A particle in a wavy disc with the harmonics 3, 4 and 5

A hard wall follows (1.5ρ cos t, ρ sin t), with ρ = 1 + 0.1 cos 3t − 0.05 cos 4t + 0.05 cos 5t. Bound the lowest eigenvalue λ of the continuum −∇² inside.

Bounds, including those on the sums u and v, are rounded outwards (lower ones down, upper ones up). Percentages come from the printed bounds.

The area is 1.51125π, so Faber–Krahn gives λ ≥ 3.826. In polar coordinates, these two sums solve −∇²ψ = k²ψ exactly, for k = 2.03 and 2.14:

u = J₀(2.03r) − 0.13 J₁(2.03r) cos θ + 0.67 J₂(2.03r) cos 2θ + 0.19 J₃(2.03r) cos 3θ − 0.66 J₄(2.03r) cos 4θ + 2.5 J₅(2.03r) cos 5θ
v = J₀(2.14r) + 0.53 J₂(2.14r) cos 2θ + 0.33 J₃(2.14r) cos 3θ − 0.66 J₄(2.14r) cos 4θ + 1.8 J₅(2.14r) cos 5θ

Along the part of the wall that symmetry doesn't repeat, with each term rounded to four decimals and left out if that gives zero:

t | r, θ | u on the wall | v on the wall
0° | 1.650, 0.0° | −0.3547 − 0.0260 + 0.3178 + 0.0696 − 0.1199 + 0.1691 = 0.0559 | −0.3842 + 0.2410 + 0.1289 − 0.1380 + 0.1498 = −0.0025
15° | 1.558, 10.1° | −0.3103 − 0.0353 + 0.3048 + 0.0552 − 0.0775 + 0.0850 = 0.0219 | −0.3517 + 0.2364 + 0.1036 − 0.0900 + 0.0758 = −0.0259
30° | 1.366, 21.1° | −0.1742 − 0.0507 + 0.2365 + 0.0230 − 0.0069 − 0.0203 = 0.0074 | −0.2333 + 0.1904 + 0.0440 − 0.0081 − 0.0183 = −0.0253
45° | 1.203, 33.7° | −0.0195 − 0.0552 + 0.1128 − 0.0075 + 0.0317 − 0.0431 = 0.0192 | −0.0850 + 0.0929 − 0.0146 + 0.0378 − 0.0392 = −0.0081
60° | 1.088, 49.1° | 0.1052 − 0.0472 − 0.0380 − 0.0262 + 0.0306 − 0.0115 = 0.0129 | 0.0399 − 0.0317 − 0.0514 + 0.0368 − 0.0106 = −0.0170
75° | 0.992, 68.1° | 0.2164 − 0.0279 − 0.1721 − 0.0227 − 0.0010 + 0.0171 = 0.0098 | 0.1540 − 0.1451 − 0.0448 − 0.0012 + 0.0157 = −0.0214
90° | 0.950, 90.0° | 0.2653 − 0.2255 − 0.0197 = 0.0201 | 0.2049 − 0.1909 − 0.0238 = −0.0098
105° | 1.038, 111.9° | 0.1622 + 0.0275 − 0.1820 + 0.0254 − 0.0011 − 0.0212 = 0.0108 | 0.0981 − 0.1528 + 0.0500 − 0.0014 − 0.0194 = −0.0255
120° | 1.260, 130.9° | −0.0769 + 0.0410 − 0.0434 + 0.0364 + 0.0504 + 0.0224 = 0.0299 | −0.1411 − 0.0355 + 0.0704 + 0.0599 + 0.0203 = −0.0260
135° | 1.474, 146.3° | −0.2572 + 0.0370 + 0.1252 + 0.0112 + 0.0608 + 0.1042 = 0.0812 | −0.3077 + 0.0989 + 0.0213 + 0.0712 + 0.0934 = −0.0229
150° | 1.487, 158.9° | −0.2663 + 0.0403 + 0.2417 − 0.0268 − 0.0090 + 0.0291 = 0.0090 | −0.3155 + 0.1904 − 0.0507 − 0.0105 + 0.0260 = −0.1603
165° | 1.312, 169.9° | −0.1260 + 0.0579 + 0.2929 − 0.0405 − 0.0456 − 0.0409 = 0.0978 | −0.1881 + 0.2378 − 0.0780 − 0.0540 − 0.0370 = −0.1193
180° | 1.200, 180.0° | −0.0161 + 0.0666 + 0.2926 − 0.0389 − 0.0446 − 0.0434 = 0.2162 | −0.0816 + 0.2412 − 0.0757 − 0.0532 − 0.0395 = −0.0088

A fine grid with a bound on the second derivative proves u ≥ 0.0055 and v ≤ −0.0024 on the whole wall. As v(0) = 1, a nodal domain of v lies inside, so λ ≤ 2.14² = 4.5796. If u were negative somewhere inside, that nodal domain would have the level 2.03², and so by Faber–Krahn an area of at least 1.403π. For r ≤ 0.35, |Jₘ(x)| ≤ (x/2)ᵐ/m! gives u ≥ J₀(0.7105) − 0.091 > 0. The remaining area 1.38875π is too small. So u is positive, and by Barta λ ≥ 2.03² = 4.1209. Linear programs for the coefficients, which must leave a margin for the gaps in the grid, give:

highest order | lower | upper | gap/upper | time
0 | 2.12 | 6.42 | 67% | 0.2 s
1 | 2.31 | 6.41 | 64% | 0.3 s
2 | 3.80 | 5.05 | 25% | 0.4 s
4 | 3.94 | 4.71 | 16% | 0.6 s
7 | 4.17 | 4.52 | 7.7% | 0.9 s
11 | 4.28 | 4.43 | 3.4% | 1.3 s
17 | 4.315 | 4.401 | 2.0% | 1.9 s

The best lower bound, 4.315, beats Faber–Krahn by 13%.